The monomer–dimer gas on the dual bow-tie lattice

The infinite dual bow-tie lattice has sites A, B and C in each cell (r₁,r₂). The bonds are A–B, A–B(1,0), A–C(0,−1), B–C, B–C(−1,0) and their translates, where a bare letter means cell 0. Dimers cover bonds, no two sharing a site, with activity z = 1. Bound the pressure p = lim (ln Z)/N per site.

Bounds are rounded outwards (lower ones down, upper ones up). Gaps and percentages come from the printed numbers.

By Heilmann–Lieb the matching polynomial's roots are real, with squares x ≤ 4(4 − 1) = 12. So p is the mean of g(x) = ½ ln(1 + x), whose derivatives alternate in sign. By Godsil, ⟨xᵏ⟩ counts closed walks of length 2k on the tree of self-avoiding paths.

From A or C, the paths of 1, 2, … steps number 3, 8, 18, 40, 92, and the closed walks of 2, 4, … steps 3, 3² + 2×3 + 2 = 17, 3³ + 2×3×8 + 2×3² + 2² + 18 = 115, then 841 and 6427.
From B, the paths of 1, 2, … steps number 4, 8, 20, 44, 96, and the closed walks of 2, 4, … steps 4, 4² + 4×2 = 24, 4³ + 2×4×8 + 4×2² + 20 = 164, then 1200 and 9156.
With one ring of 4 bonds per cell, the mean first departs from that on the tree of all non-reversing paths at k = 4: 2890/3 − 8×1/3 = 2882/3.

For k = 0, 1, …, the moments mₖ = ⟨xᵏ⟩ begin 1, 10/3, 58/3, 394/3, 2882/3, 22010/3, 172942/3, 462246. The means of (12 − x)xᵏ begin 26/3, 62/3, 302/3, 1846/3, 12574/3, 91178/3.

A Gauss, Radau or Lobatto rule replaces the spectrum by a few weighted nodes with the same moments up to order K, fixing none, one or both ends of x's range as nodes. The others are the roots of a polynomial that is orthogonal under the weight which vanishes at those ends. The rule integrates a Hermite interpolant of g, whose remainder has one sign, so rules with a node at 0 give lower bounds and the others upper bounds.
K = 1: Lobatto gives (13/18) g(0) + (5/18) g(12), so p ≥ 0.356.
   Gauss gives g(10/3), so p ≤ 0.734.
K = 2: Radau gives (37/87) g(0) + (50/87) g(29/5), so p ≥ 0.550.
   Radau gives (338/375) g(31/13) + (37/375) g(12) ≈ 0.54947 + 0.12654, so p ≤ 0.677.
K = 3: Lobatto gives (167/453) g(0) + 0.5951 g(151/31) + (8/221) g(12) ≈ 0 + 0.527 + 0.046, so p ≥ 0.573.
   Gauss, from the roots of 37x² − 301x + 288, gives 0.6240 g(1.108) + 0.3760 g(7.028) ≈ 0.233 + 0.392, so p ≤ 0.625.
K = 4: Radau, from the roots of 36x² − 373x + 745, gives (593/2235) g(0) + 0.4627 g(2.702) + 0.2720 g(7.659) ≈ 0 + 0.3028 + 0.2936, so p ≥ 0.596.
   Radau, from the roots of 501x² − 3659x + 2906, gives 0.57095 g(0.90679) + 0.4164 g(6.397) + 0.01269 g(12) ≈ 0.1843 + 0.4166 + 0.0163, so p ≤ 0.618.
K = 5: Lobatto, from the roots of 1453x² − 13881x + 24352, gives 0.2411 g(0) + 0.44313 g(2.3156) + 0.31128 g(7.2377) + 0.004520 g(12) ≈ 0 + 0.26558 + 0.32820 + 0.00580, so p ≥ 0.5995.
   Gauss, from the roots of 593x³ − 7545x² + 23668x − 10904, gives 0.446585 g(0.55443) + 0.348393 g(4.1209) + 0.205022 g(8.0481) ≈ 0.09850 + 0.28452 + 0.22579, so p ≤ 0.6089.
K = 6: Radau, from the roots of 2726x³ − 40818x² + 172355x − 177063, gives 0.1902 g(0) + 0.3703 g(1.517) + 0.2788 g(5.160) + 0.1607 g(8.296) ≈ 0 + 0.1709 + 0.2534 + 0.1791, so p ≥ 0.6034.
   Radau, from the roots of 105668x³ − 1259097x² + 3594011x − 1447866, gives 0.4162 g(0.4805) + 0.34357 g(3.6749) + 0.23865 g(7.7602) + 0.001568 g(12) ≈ 0.0817 + 0.2649 + 0.2590 + 0.0020, so p ≤ 0.6076.

Gaps are relative to the last row's midpoint, p ≈ 0.605, and some odd K are skipped.
K | p ≥ | p ≤ | gap/p
6 | 0.6034 | 0.6076 | 0.69%
7 | 0.6040 | 0.6060 | 0.33%
8 | 0.60485 | 0.60572 | 0.14%
10 | 0.60514 | 0.60534 | 0.033%
12 | 0.605203 | 0.605248 | 0.0074%
14 | 0.605217 | 0.605228 | 0.0018%
16 | 0.6052206 | 0.6052231 | 0.00041%
These rules and 16 exact moments took 0.2 s. The Mayer series begins 5/3 − 29/6 + 197/9 − 1441/12 ≈ −101.4, with growing terms. At K = 8, knowing only x ≤ 24 gives p ≤ 0.60584, and having no ceiling p ≤ 0.60596, which multiply the gap by 1.1 and 1.3.

The covered share of the sites is ρ = ⟨zx/(1 + zx)⟩. Its derivatives in x alternate too, and the rules without the top node are Padé approximants. These are the first few.
ρ ≤ 10z/(3 + 10z) ≤ 0.7693
ρ ≥ 50z/(15 + 87z) ≥ 0.4901
ρ ≤ (370z + 864z²)/(111 + 903z + 864z²) ≤ 0.6571
ρ ≥ (360z + 1642z²)/(108 + 1119z + 2235z²) ≥ 0.5782
ρ ≤ (5930z + 41056z² + 32712z³)/(1779 + 22635z + 71004z² + 32712z³) ≤ 0.6221
K = 16 gives 0.608125 ≤ ρ ≤ 0.608152. The Bethe approximation, which ignores rings, gives p ≈ 0.60460, and that lies 0.10% of p below the lower bound.